How much do the electrons of Th⁸⁺ repel?

The thorium ion Th⁸⁺ has 82 electrons and a fixed nucleus, with H = Σᵢ(−½∇ᵢ² − 90/rᵢ) + W (continuum, nonrelativistic, atomic units), where W sums 1/rᵢⱼ over 3321 pairs. Bound ⟨W⟩ and ⟨Σ1/rᵢ⟩ in an exact ground state, of energy E.

Bounds are rounded outwards (lower ones down, upper ones up). The gap and percentages come from the printed numbers.

The Hartree–Fock determinant [Xe] 4f¹⁴ 5d¹⁰ 6s² 6p² ³P gives E ≤ −24346. So for any number t, a lower bound L on H + tW gives, in the ground state, t⟨W⟩ ≥ L − E ≥ L + 24346. Smearing the 82 electrons to Gaussians of width s lowers their repulsion, and their difference from a screening charge (charges q shaped like exp(−r²/a²)) has a positive Coulomb energy. Dropping that square gives Onsager's inequality W ≥ Σᵢu(rᵢ) − D, with u(r) = maxₛ[Σq erf(r/√(a² + s²))/r − 1/(√(2π)s)] and D = ΣΣqq′/√(π(a² + a′²)). That leaves independent electrons, whose lowest levels we add up. At t = 0, (q, a) = (3.7, 0.023), (14.6, 0.085), (35.5, 0.26), (27.5, 0.75) gives D ≤ 9112.96 (the unrounded sum of self-energies near 237, 1000, 1934, 402 and cross terms near 692, 568, 153, 2138, 600, 1388). At a few radii, with one term for each Gaussian and the smeared electron's self-energy last, adding the terms as rounded:

r | best s | u(r) | screened charge 90 − ru
0.01 | 0.012 | 153 + 191 + 154 + 41 − 33 = 506 | 84.9
0.03 | 0.017 | 106 + 183 + 153 + 41 − 23 = 460 | 76.2
0.1 | 0.036 | 37.0 + 127.7 + 145.5 + 41.1 − 11.1 = 340.2 | 56.0
0.3 | 0.084 | 12.3 + 48.6 + 104.1 + 39.1 − 4.7 = 199.4 | 30.2
1 | 0.31 | 3.70 + 14.60 + 35.48 + 25.26 − 1.29 = 77.75 | 12.3
3 | 1.2 | 1.23 + 4.86 + 11.83 + 9.14 − 0.33 = 26.73 | 9.8

Lower bounds on the filled levels of −½∇² − 90/r + u are 1s² −3559.25, 2s² −622.71, 2p⁶ −603.84, 3s² −160.48, 3p⁶ −150.91, 3d¹⁰ −132.62, 4s² −43.83, 4p⁶ −39.37, 4d¹⁰ −30.94, 4f¹⁴ −19.24, 5s² −12.89, 5p⁶ −11.13, 5d¹⁰ −8.02, 6s² −5.05, 6p² −4.46, so E ≥ −15634.00 − 9112.96 ≥ −24747. That gap, 401 or 1.6% of the upper bound's size, gets divided by t, so t can't be small, while a large t distorts the atom.

The ground state's kinetic energy is |E| (virial theorem), so rescaling it gives the sharper 2|E| − t⟨W⟩ ≤ 2√(|E||L|). As |E| − √(|E||L|) grows with |E| here, 24346 may stand for |E|. The table shows both versions.

t | L | ⟨W⟩, plain | ⟨W⟩, rescaled
−1 | −35964 | ≤ 11618 | ≤ 10489
−0.95 | −35290 | ≤ 11520 | ≤ 10454
−0.7 | −32089 | ≤ 11062 | ≤ 10299
−0.5 | −29739 | ≤ 10786 | ≤ 10247
−0.3 | −27585 | ≤ 10797 | ≤ 10460
−0.2 | −26584 | ≤ 11190 | ≤ 10945
−0.1 | −25637 | ≤ 12910 | ≤ 12744
0.07 | −24163 | ≥ 2614 | ≥ 2619
0.15 | −23533 | ≥ 5420 | ≥ 5466
0.2 | −23166 | ≥ 5900 | ≥ 5973
0.3 | −22496 | ≥ 6166 | ≥ 6288
0.5 | −21392 | ≥ 5908 | ≥ 6098
0.7 | −20486 | ≥ 5514 | ≥ 5752

At t = −0.5, with u and D multiplied by 0.5, (q, a) = (2.6, 0.019), (10.3, 0.063), (31.8, 0.17), (37.2, 0.41) gives 0.5D ≤ 5946.07 (the unrounded sum of self-energies near 71.0, 336, 1187, 673 and cross terms near 230, 273, 133, 1019, 521, 1504) and, per electron, the lower bounds 1s² −3767.68, 2s² −784.60, 2p⁶ −774.11, 3s² −278.81, 3p⁶ −272.85, 3d¹⁰ −261.47, 4s² −128.78, 4p⁶ −125.50, 4d¹⁰ −119.25, 4f¹⁴ −110.50, 5s² −72.01, 5p⁶ −70.23, 5d¹⁰ −66.91, 5f⁴ −62.43, so H + tW ≥ −23792.92 − 5946.07 ≥ −29739. Hence ⟨W⟩ ≤ 2(24346 − √(24346 × 29739))/(−0.5) ≤ 10247.

At t = 0.3, with u and D multiplied by 1.3, (q, a) = (4.4, 0.026), (17, 0.1), (34.1, 0.34), (15.3, 1.1) gives 1.3D ≤ 8975.78 (the unrounded sum of self-energies near 386, 1499, 1774, 110 and cross terms near 1062, 645, 89.7, 2399, 345, 665) and, per electron, the lower bounds 1s² −3480.60, 2s² −567.09, 2p⁶ −543.90, 3s² −126.54, 3p⁶ −115.49, 3d¹⁰ −94.44, 4s² −23.24, 4p⁶ −18.69, 4d¹⁰ −10.36, 5s² −1.88, 5p⁶ −0.65, 28 at the edge of the continuum −0.01, so H + tW ≥ −13519.36 − 8975.78 ≥ −22496. Hence ⟨W⟩ ≥ 2(24346 − √(24346 × 22496))/0.3 ≥ 6288.

So 6288 ≤ ⟨W⟩ ≤ 10247, around the determinant's 8782. The width is 45% of that value and 9.9 times the energy gap, and rescaling removed 14% of the plain interval. The virial theorem also gives 90⟨Σ1/rᵢ⟩ = ⟨W⟩ + 2|E|, so ⟨Σ1/rᵢ⟩ is between (6288 + 48692)/90 ≥ 610 and (10247 + 49494)/90 ≤ 664. The determinant has 2 × 89.4 + 2 × 21.2 + 6 × 21.2 + 2 × 8.3 + 6 × 8.3 + 10 × 8.2 + 2 × 3.8 + 6 × 3.7 + 10 × 3.5 + 14 × 3.3 + 2 × 1.7 + 6 × 1.6 + 10 × 1.4 + 2 × 0.8 + 2 × 0.7 ≈ 638, subshell by subshell. The ratio of repulsion to nuclear attraction, ⟨W⟩/(⟨W⟩ + 2|E|), lies between 0.112 and 0.174.